Ising model on the pyrochlore lattice, with J₁, J₂, J₃, J₃′ and J₅

The infinite pyrochlore lattice has sites (0,0,0), (1,1,0), (1,0,1), (0,1,1), repeated with periods (2,2,0), (2,0,2) and (0,2,2), with metric R² = x² + y² + z². Each site has a spin σ = ±1, and H = Σ J σᵢσⱼ, counting each pair once, with couplings labelled by symmetry class.

class | R² | example | pairs per site
1 | 2 | (0,0,0) to (1,1,0) | 3
2 | 6 | (0,0,0) to (2,−1,1) | 6
3 | 8 | (0,0,0) to (−2,2,0), no site at its midpoint | 3
3′ | 8 | (0,0,0) to (2,2,0), a site at its midpoint | 3
5 | 14 | (0,0,0) to (3,2,1) | 12

Bound the ground-state energy per site, E₀, for (J₁, J₂, J₃, J₃′, J₅) = (10, 6, 3, 2, −4), (8, 3, 2, −1, −1), (20, 12, −4, 21, −5) and (−6, −2, 4, 3, 3).

With spatial averages C = ⟨σᵢσⱼ⟩, the energy per site is E = 3J₁C₁ + 6J₂C₂ + 3J₃C₃ + 3J₃′C₃′ + 12J₅C₅. An inequality that holds in every state of a small cluster can be averaged over all the cluster's symmetry images. That makes it a linear constraint on these moments in any configuration, periodic or not. Below, a, b, c, … are the values on a cluster's sites, in order, and brackets give the classes of their pairs. Each step adds a constraint that the last optimum violates, and minimizes E again. The steps were picked from a wider search, with the final certificate known.

For (10, 6, 3, 2, −4), E = 30C₁ + 36C₂ + 9C₃ + 6C₃′ − 48C₅. Term by term, E ≥ −129 at the moments (C₁, C₂, C₃, C₃′, C₅) = (−1, −1, −1, −1, 1).
On the triangle a (0,0,0), b (2,3,1), c (3,1,2) [bc in class 2; ab, ac in 5], ⟨(b+c−a)²⟩ = 3 + 2C₂ − 4C₅ ≥ 1, as the sum is odd, so L₁ = 1 + C₂ − 2C₅ ≥ 0. It was −2 at the last optimum; now linear programming gives E ≥ −81 at (−1, −1, −1, −1, 0).
On the equilateral triangle a (0,0,0), b (1,1,0), c (1,0,1) [all pairs in class 1], (a+b+c)² ≥ 1 gives L₂ = 1 + 3C₁ ≥ 0. It was −2; now E ≥ −61 at (−1/3, −1, −1, −1, 0).
On (2,2,0), (1,0,1), (3,1,2) [all pairs in class 2], (a+b+c)² ≥ 1 gives L₃ = 1 + 3C₂ ≥ 0. It was −2; now E ≥ −53 at (−1/3, −1/3, −1, −1, 1/3).
On (0,0,0), (2,2,0), (2,0,2) [bc in 3; ab, ac in 3′], (a+b+c)² ≥ 1 gives L₄ = 1 + C₃ + 2C₃′ ≥ 0. It was −2; now E ≥ −47 at (−1/3, −1/3, −1, 0, 1/3).
On (0,0,0), (−2,2,0), (−2,0,2) [all pairs in class 3], (a+b+c)² ≥ 1 gives L₅ = 1 + 3C₃ ≥ 0. It was −2; now E ≥ −43 at (−1/3, −1/3, −1/3, −1/3, 1/3).
On a (2,1,−1), b (0,0,0), c (2,2,0), d (1,0,1), e (0,1,1) [ac, bd, be, de in 1; ab, ad, cd, ce in 2; ae, bc in 3′], ⟨(a+b+c+d+e)²⟩ = 5 + 8C₁ + 8C₂ + 4C₃′ ≥ 1, so L₆ = 1 + 2C₁ + 2C₂ + C₃′ ≥ 0. It was −2/3; now E ≥ −39 at (−1/3, −1/3, −1/3, 1/3, 1/3).
On a (1,1,0), b (2,2,0), c (1,0,1), d (3,2,1), e (2,0,2), f (3,1,2), g (0,3,3) [ab, ac, bd, ce, df, ef in 1; ad, ae, bc, bf, cf, de in 2; af, be, cd in 3; ag, bg, cg, dg, eg, fg in 5], ⟨(a+b+c+d+e+f−3g)²⟩ = 15 + 12C₁ + 12C₂ + 6C₃ − 36C₅ ≥ 1, so L₇ = 7 + 6C₁ + 6C₂ + 3C₃ − 18C₅ ≥ 0. It was −4; now E ≥ −85/3 at (−1/3, −1/3, −1/3, 1/3, 1/9).
On the sites of L₇, ⟨(a+b+c+d+e+f−g)²⟩ = 7 + 12C₁ + 12C₂ + 6C₃ − 12C₅ ≥ 1, so L₈ = 1 + 2C₁ + 2C₂ + C₃ − 2C₅ ≥ 0. It was −8/9; now E ≥ −27 at (−1/3, −1/3, 1, 1/3, 1/3).
The certificate is E + 27 = 6L₁ + 6L₆ + (3/2)L₇ + (9/2)L₈, in which no term is negative. From above, a search of periodic cells suggests σ = −1 only at (0,2,−2), (1,3,−2), (0,0,0), (1,1,0), (−2,2,0), (3,3,0), (1,0,1), (0,1,1), (3,2,1), (−2,3,1), (−2,0,2), (3,1,2), (−1,0,3), (2,1,3), (1,2,3), (0,3,3), with periods (0,4,0), (4,0,4), (4,0,−4) (32-site cell). Per cell 48 of 96, 128 of 192, 32 of 96, 64 of 96 and 128 of 384 pairs are antiparallel, and the moments are (0, −1/3, 1/3, −1/3, 1/3), so E₀ = −27.
Relative to the ordering energy (a uniformly random configuration’s energy minus this one’s), 27, the gap went 378%, 200%, 126%, 96%, 74%, 59%, 44%, 4.9%, 0, and dropping one constraint reopens it to 30% (L₆), 18% (L₇) or 4.9% (L₈). Dropping just L₁ costs nothing. The simpler choice of σ = −1 only where 2x + y ≡ 0, 1 mod 4 (8-site cell) has moments (−1/3, 1/3, −1/3, −1/3, 1/3), so the certificate's nonzero terms are L₁ = 2/3 and L₆ = 2/3, and it lies 6·(2/3) + 6·(2/3) = 8 above the lower bound.

For (8, 3, 2, −1, −1), E = 24C₁ + 18C₂ + 6C₃ − 3C₃′ − 12C₅. With L₁ to L₈, E ≥ −15 at (−1/3, −1/3, −1/3, 1, −1/3).
On a (1,1,0), b (2,2,0), c (1,0,1), d (0,1,1), e (2,0,2) [ab, ac, ad, cd, ce in 1; ae, bc, bd, de in 2; be in 3], ⟨(a+b+c+d+e)²⟩ = 5 + 10C₁ + 8C₂ + 2C₃ ≥ 1, so L₉ = 2 + 5C₁ + 4C₂ + C₃ ≥ 0. It was −4/3, but (−1/3, −1/3, 1, 1, 1/3) still reaches −15.
On a (0,0,0), b (1,1,0), c (2,2,0), d (3,3,0), e (1,0,1), f (0,1,1), g (2,0,2), k (0,2,2), l (3,0,3), m (0,3,3) [ab, ae, af, bc, be, bf, cd, ef, eg, fk, gl, km in 1; bg, bk, ce, cf, ek, fg in 2; cg, ck, gk in 3; ac, ag, ak, bd, el, fm in 3′; bl, bm, cl, cm, de, df, dg, dk, em, fl, gm, kl in 5; ad, al, am, dl, dm, lm in a further class 7′, with R² = 18], ⟨(a+2b+c−d+2e+2f+g+k−l−m)²⟩ = 19 + 42C₁ + 24C₂ + 6C₃ − 6C₃′ − 36C₅ ≥ 1, so L₁₀ = 3 + 7C₁ + 4C₂ + C₃ − C₃′ − 6C₅ ≥ 0. It was −8/3; now E ≥ −85/7 at (−1/7, −5/21, −1/3, 1, −1/21).
On a (1,1,0), b (2,2,0), c (1,0,1), d (2,0,2), e (0,2,2) [ab, ac, cd in 1; ad, ae, bc, ce in 2; bd, be, de in 3], ⟨(a+b+c+d+e)²⟩ = 5 + 6C₁ + 8C₂ + 6C₃ ≥ 1, so L₁₁ = 2 + 3C₁ + 4C₂ + 3C₃ ≥ 0. It was −8/21; now E ≥ −107/9 at (−1/9, −1/3, −1/9, 1, −1/27).
On a (0,0,0), b (1,1,0), c (2,2,0), d (1,0,1), e (0,1,1), f (2,0,2), g (0,2,2) [ab, ad, ae, bc, bd, be, de, df, eg in 1; bf, bg, cd, ce, dg, ef in 2; cf, cg, fg in 3; ac, af, ag in 3′], ⟨(b+c+d+e+f+g−a)²⟩ = 7 + 6C₁ + 12C₂ + 6C₃ − 6C₃′ ≥ 1, so L₁₂ = 1 + C₁ + 2C₂ + C₃ − C₃′ ≥ 0. It was −8/9; now E ≥ −11 at (−1/3, 0, −1/3, 1/3, 0).
The certificate is E + 11 = (1/2)L₂ + (3/2)L₈ + (3/2)L₉ + (3/2)L₁₀ + (3/2)L₁₂. Take σ = −1 only at (0,0,0), (1,5,0), (1,0,1), (3,2,1), (2,3,1), (0,5,1), (0,2,2), (1,3,2), with periods (2,0,2), (2,4,−2), (−2,4,2) (16-site cell). Per cell 32 of 48, 48 of 96, 32 of 48, 16 of 48 and 96 of 192 pairs are antiparallel, which matches the optimum, so E₀ = −11.
Relative to the ordering energy, 11, the gap went 36%, 36%, 10%, 8.1%, 0, and dropping one constraint reopens it to 9.1% (L₉), 36% (L₁₀) or 8.1% (L₁₂). Dropping just L₂ or L₈ costs nothing. For general couplings the multipliers are (4J₁ − 15J₂ + 10J₃ − J₃′ + 6J₅)/4 on L₂, (18J₃ + 9J₃′ − 9J₂ − 6J₅)/4 on L₈, (9J₂ − 6J₃ + 3J₃′ + 6J₅)/4 on L₉, (3J₂ − 6J₃ − 3J₃′ − 6J₅)/4 on L₁₀ and (6J₃ + 6J₅ − 3J₂ − 9J₃′)/4 on L₁₂. Varying J₃ alone, the proof holds for 9/5 ≤ J₃ ≤ 3.

For (20, 12, −4, 21, −5), E = 60C₁ + 72C₂ − 12C₃ + 63C₃′ − 60C₅. With L₁ to L₁₂, E ≥ −107 at (−1/9, 1/9, 1, −1, 5/9).
On a (2,1,−1), b (1,2,−1), c (0,0,0), d (1,1,0), e (2,2,0), f (1,0,1), g (0,1,1) [ab, ad, ae, bd, be, cd, cf, cg, de, df, dg, fg in 1; ac, af, bc, bg, ef, eg in 2; ag, bf, ce in 3′], ⟨(a+b+c+d+e+f+g)²⟩ = 7 + 24C₁ + 12C₂ + 6C₃′ ≥ 1, so L₁₃ = 1 + 4C₁ + 2C₂ + C₃′ ≥ 0. It was −2/9; now E ≥ −105 at (0, 0, 1, −1, 1/2).
On a (3,0,−1), b (0,0,0), c (2,2,0), d (1,0,1), e (0,1,1), f (3,2,1), g (2,3,1), add these lines, whose means follow the arrows:
  3fg + 2(bd + be) + de − 3(cf + cg) → 2C₁
  2ac + cd + ce → 4C₂
  −(df + eg) − 2af → −4C₃
  4bc → 4C₃′
  −2ag − 4(bf + bg) → −10C₅
  2ab − (dg + ef) → 0, in a further class 4, with R² = 10
Over 2⁷ states the least sum is −8, so L₁₄ = 4 + C₁ + 2C₂ − 2C₃ + 2C₃′ − 5C₅ ≥ 0. It was −5/2; now E ≥ −549/7 at (5/63, −17/63, 5/21, −13/21, 23/63).
On a (3,0,−1), b (0,0,0), c (1,1,0), d (2,2,0), e (1,0,1), f (0,1,1), g (3,2,1), k (2,3,1), add:
  3gk + be + bf + ef − (bc + cd + ce + cf) − 3(dg + dk) → −4C₁
  2ad + cg + ck + de + df → 6C₂
  −(eg + fk) − 2ag → −4C₃
  3bd → 3C₃′
  −2ak − 3(bg + bk) → −8C₅
  2ab − (ek + fg) → 0, in class 4
Over 2⁸ states the least sum is −7, so L₁₅ = 7 − 4C₁ + 6C₂ − 4C₃ + 3C₃′ − 8C₅ ≥ 0. It was −2/3; now E ≥ −235/3 at (0, −5/27, 7/27, −17/27, 10/27).
On a (2,1,−1), b (1,2,−1), c (3,−1,0), d (0,0,0), e (1,1,0), f (2,2,0), g (2,−1,1), k (1,0,1), l (0,1,1), m (1,−1,2), o (2,0,2), add:
  2dl + ab + af + bf + de + dk + go + kl + mo → 10C₁
  2fl + ad + ak + bd + bl + co + dg + dm + eo + fk + lo − (ac + ck) → 10C₂
  ce + fo → 2C₃
  2(df + do) + al + bk + cm + em + gl → 9C₃′
  −(bc + cl) → −2C₅
  fg − cf → 0, in class 4
Over 2¹¹ states the least sum is −7, so L₁₆ = 7 + 10C₁ + 10C₂ + 2C₃ + 9C₃′ − 2C₅ ≥ 0. It was −20/27; now E ≥ −75 at (−1/51, −10/51, 1/3, −9/17, 19/51).
The certificate is E + 75 = (9/4)L₁₃ + 9L₁₄ + (3/4)L₁₅ + (9/2)L₁₆. Take σ = −1 only at (0,0,0), (−2,2,0), (3,3,0), (1,0,1), (0,1,1), (3,2,1), (2,3,1), (0,−2,2), (1,−1,2), (−2,0,2), (−1,1,2), (0,−1,3), (−1,0,3), (2,1,3), (1,2,3), (1,1,4), with periods (4,4,0), (4,0,4), (0,4,4) (32-site cell). Per cell 48 of 96, 96 of 192, 0 of 96, 96 of 96 and 192 of 384 pairs are antiparallel, and the moments are (0, 0, 1, −1, 0), so E₀ = −75.
Relative to the ordering energy, 75, the gap went 43%, 40%, 4.6%, 4.4%, 0, and dropping one constraint reopens it to 0.21% (L₁₃), 16% (L₁₄), 0.73% (L₁₅) or 4.4% (L₁₆). The simpler choice of σ = −1 only where 3x − z ≡ 0, 1, 7, 8 mod 10 (20-site cell) has moments (1/5, −1/3, −1/15, −1/3, 1/5), so the certificate's nonzero terms are L₁₃ = 4/5, L₁₄ = 2, L₁₅ = 28/15 and L₁₆ = 32/15, and it lies (9/4)·(4/5) + 9·2 + (3/4)·(28/15) + (9/2)·(32/15) = 154/5 above the lower bound.

For (−6, −2, 4, 3, 3), E = −18C₁ − 12C₂ + 12C₃ + 9C₃′ + 36C₅. With L₁ to L₁₆, E ≥ −73 at (1, 1, −1/3, −1/3, −1).
On (3,1,−2), (0,0,0), (2,3,1) [all pairs in class 5], (a+b+c)² ≥ 1 gives L₁₇ = 1 + 3C₅ ≥ 0. It was −2; now E ≥ −49 at (1, 1, −1/3, −1/3, −1/3).
On (0,0,0), (1,1,0), (2,2,0) [ab, bc in 1; ac in 3′], (a−b+c)² ≥ 1 gives L₁₈ = 1 − 2C₁ + C₃′ ≥ 0. It was −4/3; now E ≥ −37 at (1, 1, −1/3, 1, −1/3).
On (2,2,0), (0,1,1), (2,0,2) [ab, bc in 2; ac in 3], (a−b+c)² ≥ 1 gives L₁₉ = 1 − 2C₂ + C₃ ≥ 0. It was −4/3; now E ≥ −29 at (1, 1/3, −1/3, 1, −1/3).
On a (0,−2,−2), b (−2,0,−2), c (0,−1,−1), d (−1,0,−1), e (−2,−2,0), f (−1,−1,0), g (0,0,0), k (1,1,0), l (2,2,0), m (1,0,1), o (0,1,1), p (2,0,2), r (0,2,2), add:
  −3(cd + cf + df + km + ko + mo) − 5(ac + bd + ef + kl + mp + or) → −48C₁
  −(ad + af + bc + bf + ce + de + kp + kr + lm + lo + mr + op) − 6(ck + cm + dk + do + fm + fo) → −48C₂
  7(ab + ae + be + lp + lr + pr) → 42C₃
  7(co + dm + fk) + ag + bg + eg + gl + gp + gr → 27C₃′
  4(ak + am + bk + bo + cl + cp + dl + dr + em + eo + fp + fr) → 48C₅
Over 2¹³ states the least sum is −51, so L₂₀ = 17 − 16C₁ − 16C₂ + 14C₃ + 9C₃′ + 16C₅ ≥ 0. It was −16/3; now E ≥ −25 at (1, 0, −1/3, 1, −1/3).
On a (2,0,−2), b (0,2,−2), c (0,−1,−1), d (−1,0,−1), e (3,0,−1), f (2,1,−1), g (1,2,−1), k (0,3,−1), l (0,0,0), m (2,2,0), o (2,−1,1), p (1,0,1), r (0,1,1), s (−1,2,1), t (3,2,1), u (2,3,1), v (2,0,2), w (0,2,2), add:
  −2(ae + bk + cd + ov + sw + tu) − 3(af + bg + cl + dl + ef + fg + fm + gk + gm + lp + lr + mt + mu + op + pr + pv + rs + rw) → −66C₁
  −(ag + bf + cp + dr + em + ft + gu + km + lo + ls + pw + rv) − 2(ac + bd + eo + fl + fp + gl + gr + ks + mp + mr + tv + uw) → −36C₂
  5(al + bl + cf + dg + ep + fo + gs + kr + mv + mw + pt + ru) + 3(ab + co + ds + et + ku + vw) → 78C₃
  am + bm + cr + dp + eg + fk + fu + gt + lv + lw + or + ps → 12C₃′
  3(ak + at + be + bu + cs + cv + do + dw + eu + kt + ow + sv) + 2(ar + bp + cm + dm + er + fs + fw + go + gv + kp + lt + lu) → 60C₅
  ad + ao + bc + bs + ce + dk + ev + kw + ot + su + tw + uv − (ap + br + cg + df + el + fv + gw + kl + mo + ms + pu + rt) → 0, in class 4
Over 2¹⁸ states the least sum is −72, so L₂₁ = 12 − 11C₁ − 6C₂ + 13C₃ + 2C₃′ + 10C₅ ≥ 0. It was −14/3; now E ≥ −747/31 at (1, 49/93, 25/93, 1, −1/3).
The certificate is E + 747/31 = (240/31)L₁₇ + (78/31)L₁₈ + (21/31)L₂₀ + (6/31)L₂₁. Take σ = −1 only at (1,0,−7), (0,1,−7), (2,0,−6), (3,1,−6), (0,2,−6), (1,3,−6), (3,0,−5), (2,1,−5), (1,2,−5), (0,3,−5), (0,0,−4), (1,1,−4), (3,0,−1), (2,1,−1), (1,2,−1), (0,3,−1), (0,0,0), (1,1,0), (2,2,0), (3,3,0), (1,0,1), (0,1,1), (0,0,4), (1,1,4), (1,0,5), (0,1,5), (3,2,5), (2,3,5), (2,0,6), (3,1,6), (0,2,6), (1,3,6), with periods (4,0,0), (0,4,0), (2,2,16) (64-site cell). Per cell 56 of 192, 192 of 384, 112 of 192, 112 of 192 and 512 of 768 pairs are antiparallel, and the moments are (5/12, 0, −1/6, −1/6, −1/3), so −747/31 ≤ E₀ ≤ −23. The gap, (21/31)·(7/6) + (6/31)·(19/12) = 34/31, comes from L₂₀ = 7/6 and L₂₁ = 19/12. The search did not close it.
Relative to the ordering energy, 23, the gap went 217%, 113%, 61%, 26%, 8.7%, 4.8%, and dropping one constraint widens it to 72% (L₁₇), 21% (L₁₈), 22% (L₂₀) or 8.7% (L₂₁). The simpler choice of σ = −1 only at (0,0,0), (1,1,0), (2,2,0), (3,3,0), (1,0,1), (0,1,1), (3,2,1), (2,3,1), (2,0,2), (3,1,2), (1,0,5), (0,1,5), with periods (4,0,0), (0,4,0), (2,0,6) (24-site cell) has moments (4/9, 1/9, −1/9, −1/9, −5/18), so the certificate's nonzero terms are L₁₇ = 1/6, L₂₀ = 10/9 and L₂₁ = 2, and it lies (240/31)·(1/6) + (21/31)·(10/9) + (6/31)·2 = 226/93 above the lower bound.

The searches whose results were kept took 3 s.